A ring of 16 squares around 1/6 of a flux quantum

· · · A · ·
· B C D E F
G H ○ ○ I ·
J ○ ○ ○ K ·
L M N O P ·

A flux f = 1/6 threads the hole ○, and the lettered unit squares are field-free, with Neumann walls. Bound the lowest eigenvalue λ₁ of the continuum magnetic Laplacian.

Bounds, including those on the difference between two levels, are rounded outwards (lower ones down, upper ones up). Gaps and that difference come from the printed bounds.

For an upper bound, let ψ have constant modulus, and let its phase change only across the strips from the hole to the outside: C, I, J, K, M, N and O of length 1; AD, BH and GH of length 2. They cross at right angles in H, and add like resistors, to Σ1/length = 17/2, so λ₁ ≤ (π/3)²/(16×17/2) ≤ 0.00807.

From below, split ψ into its means on the squares and a remainder, which costs at least π². That gives 1/λ₁ ≤ 1/a + 1/π², where a is the lowest level of the squares' graph Laplacian, with the phase π/3 on LM. Less 0.00488, that matrix has these Gaussian pivots:

square | neighbours | diagonal | pivot
A | D | 0.99512 | 0.995
B | C H | 1.99512 | 1.995
C | B D | 1.99512 | 1.494
D | A C E | 2.99512 | 1.321
E | D F I | 2.99512 | 2.238
F | E | 0.99512 | 0.548
G | H J | 1.99512 | 1.995
H | B G | 1.99512 | 0.687
I | E K | 1.99512 | 1.122
J | G L | 1.99512 | 1.108
K | I P | 1.99512 | 1.088
L | J M | 1.99512 | 1.079
M | L N | 1.99512 | 1.069
N | M O | 1.99512 | 1.059
O | N P | 1.99512 | 1.051
P | K O | 1.99512 | 6.7×10⁻⁵

All 16 are positive, so a > 0.00488 and λ₁ ≥ 0.00487. On Crouzeix–Raviart triangles of diameter h:

h | edges | Liu's bound | linear Ritz | gap/Ritz | time
1 | 112 | 0.00547 | 0.00675 | 19% | 20 ms
1/2 | 416 | 0.00577 | 0.00630 | 8.4% | 20 ms
1/4 | 1600 | 0.00591 | 0.00613 | 3.6% | 50 ms
1/8 | 6272 | 0.005975 | 0.006058 | 1.4% | 0.2 s

Given Liu's bound on a higher level, Lehmann–Goerisch with quartic elements encloses two.

f | graph bound | given | λ₁ | λ₂ | strips' bound
1/10 | 0.00175 | λ₃ ≥ 0.256 | 0.002168 to 0.002169 | 0.1703 to 0.1704 | π²/3400 ≤ 0.00291
1/6 | 0.00487 | λ₃ ≥ 0.283 | 0.006015 to 0.006016 | 0.1481 to 0.1482 | π²/1224 ≤ 0.00807
1/5 | 0.00701 | λ₃ ≥ 0.298 | 0.008651 to 0.008652 | 0.1372 to 0.1373 | π²/850 ≤ 0.0117
3/10 | 0.0156 | λ₃ ≥ 0.342 | 0.01934 to 0.01936 | 0.1065 to 0.1066 | 9π²/3400 ≤ 0.0262
2/5 | 0.0274 | λ₃ ≥ 0.383 | 0.03386 to 0.03387 | 0.07985 to 0.07986 | 2π²/425 ≤ 0.0465
9/20 | 0.0339 | λ₃ ≥ 0.398 | 0.04182 to 0.04184 | 0.06882 to 0.06883 | 81π²/13600 ≤ 0.0588
1/2 | 0.0382 | λ₃ ≥ 0.405 | 0.04666 to 0.04667 | 0.06296 to 0.06297 | π²/136 ≤ 0.0726

At f = 1/2 they avoid crossing by 0.0162 to 0.0164, and the lower quartic state has these probabilities, in percent and uncertified:

   ·    ·    · 11.8    ·    ·
   ·  8.6 10.1 11.1 10.9 11.4
 5.2  6.9    ○    ○  8.7    ·
 2.9    ○    ○    ○  5.7    ·
 1.2  0.3  0.2  1.6  3.4    ·